An electron in a layer with an electric field: hypervirial bounds

In effective atomic units, H = −½ d²/dz² + 0.005z acts in the 1D continuum region 0 < z < 10, with ψ = 0 on both walls. The electric force is 0.005, towards the left wall. Use moments of the density to locate E, the lowest level, and its force on the wall at z = R = 10, meaning −∂E/∂R at fixed potential.

Bounds, including intermediate ones, are rounded outwards (lower ones down, upper ones up), and the e at which the search starts is rounded down. Gaps come from the printed numbers.

With z = 10x and e = 200E, u = ψ obeys −u″ + Qu = eu, where Q = 10x. Let ∫u² dx = 1 and w = u′(1)². For g(0) = 0, the commutator with g∂ + ∂g gives ⟨Dg⟩ = g(1)w, where Dg = ½g‴ + 2(e − Q)g′ − Q′g. So
  g = x: w = 2e − 30⟨x⟩
  g = x²: w = 4e⟨x⟩ − 50⟨x²⟩
  g = x³: w = 6e⟨x²⟩ + 3 − 70⟨x³⟩
  g = x⁴: w = 8e⟨x³⟩ + 12⟨x⟩ − 90⟨x⁴⟩
  g = x⁵: w = 10e⟨x⁴⟩ + 30⟨x²⟩ − 110⟨x⁵⟩
  g = x⁶: w = 12e⟨x⁵⟩ + 60⟨x³⟩ − 130⟨x⁶⟩
  g = x⁷: w = 14e⟨x⁶⟩ + 105⟨x⁴⟩ − 150⟨x⁷⟩
If Dg > 0 inside and g(1) ≤ 0, the two sides have opposite signs, so no level has that e. Dg is linear in e, so checking two energies excludes all between. The windows below are placed knowing the levels, from local-energy bounds.

Since 0.005z ≥ 0, and the lowest level without it is at least 0.04934, E ≥ 0.04934. The search therefore starts at e = 9.

g = x − 3x² + 2x³ has g(1) = 0 and
  Dg = e(2 − 12x + 12x²) + 6 − 30x + 150x² − 140x³.
At e = 9 that is 24 − 138x + 258x² − 140x³, which stays above 1.1 on 0 < x < 1, coming closest near x = 0.39.
At e = 10 that is 26 − 150x + 270x² − 140x³, which stays above 0.23 on 0 < x < 1, coming closest near x = 0.41.
This excludes 9 ≤ e ≤ 10.

g = 2x − 6x² − 13x³ + 44x⁴ − 39x⁵ + 12x⁶ has g(1) = 0 and
  Dg = e(4 − 24x − 78x² + 352x³ − 390x⁴ + 144x⁵) − 39 + 468x − 870x² + 1630x³ − 3960x⁴ + 4290x⁵ − 1560x⁶.
At e = 10 that is 1 + 228x − 1650x² + 5150x³ − 7860x⁴ + 5730x⁵ − 1560x⁶, which stays above 0.9 on 0 < x < 1, coming closest near x = 0.
At e = 12 that is 9 + 180x − 1806x² + 5854x³ − 8640x⁴ + 6018x⁵ − 1560x⁶, which stays above 0.66 on 0 < x < 1, coming closest near x = 0.38.
This excludes 10 ≤ e ≤ 12.

g = x − 23x² + 66x³ − 173x⁵ + 190x⁶ − 61x⁷ has g(1) = 0 and
  Dg = e(2 − 92x + 396x² − 1730x⁴ + 2280x⁵ − 854x⁶) + 198 − 30x − 4040x² + 6780x³ − 6405x⁴ + 19030x⁵ − 24700x⁶ + 9150x⁷.
At e = 22 that is 242 − 2054x + 4672x² + 6780x³ − 44465x⁴ + 69190x⁵ − 43488x⁶ + 9150x⁷, which stays above 0.68 on 0 < x < 1, coming closest near x = 0.61.
At e = 28 that is 254 − 2606x + 7048x² + 6780x³ − 54845x⁴ + 82870x⁵ − 48612x⁶ + 9150x⁷, which stays above 2.8 on 0 < x < 1, coming closest near x = 0.71.
This excludes 22 ≤ e ≤ 28.

Local-energy bounds show that the lowest level is the only one between e = 12 and 22, with the next Δ ≈ 29.8 higher. For each degree of g, linear programs extend chains of excluded windows inwards from those two values until the steps become small, each aimed part of the way to the known level and checked exactly. On what is left, any g with g(1) = 1 puts w between the extremes of Dg.
degree | new windows | e ≥ | e ≤ | gap/Δ | w ≥ | w ≤ | seconds
4 | 0 | 12 | 22 | 0.34 | 10 | 29 | 0.06
6 | 12 | 13.6 | 16.4 | 0.094 | 13.1 | 18.1 | 0.2
8 | 12 | 14.67 | 14.86 | 0.0064 | 15.02 | 15.35 | 0.3
10 | 13 | 14.754 | 14.767 | 4.4e-4 | 15.165 | 15.188 | 0.3
12 | 16 | 14.7590 | 14.7607 | 5.7e-5 | 15.1740 | 15.1770 | 0.5
The best of these give 0.0737950 ≤ E ≤ 0.0738035, and the force w/(2R³) = w/2000 lies between 0.0075870 and 0.0075885.

The eigenfunction has e ≈ 14.76, ⟨x⟩ ≈ 0.4781 and ⟨x²⟩ ≈ 0.2611 (uncertified), so the first relation reads w ≈ 29.52 − 14.34 ≈ 15.2.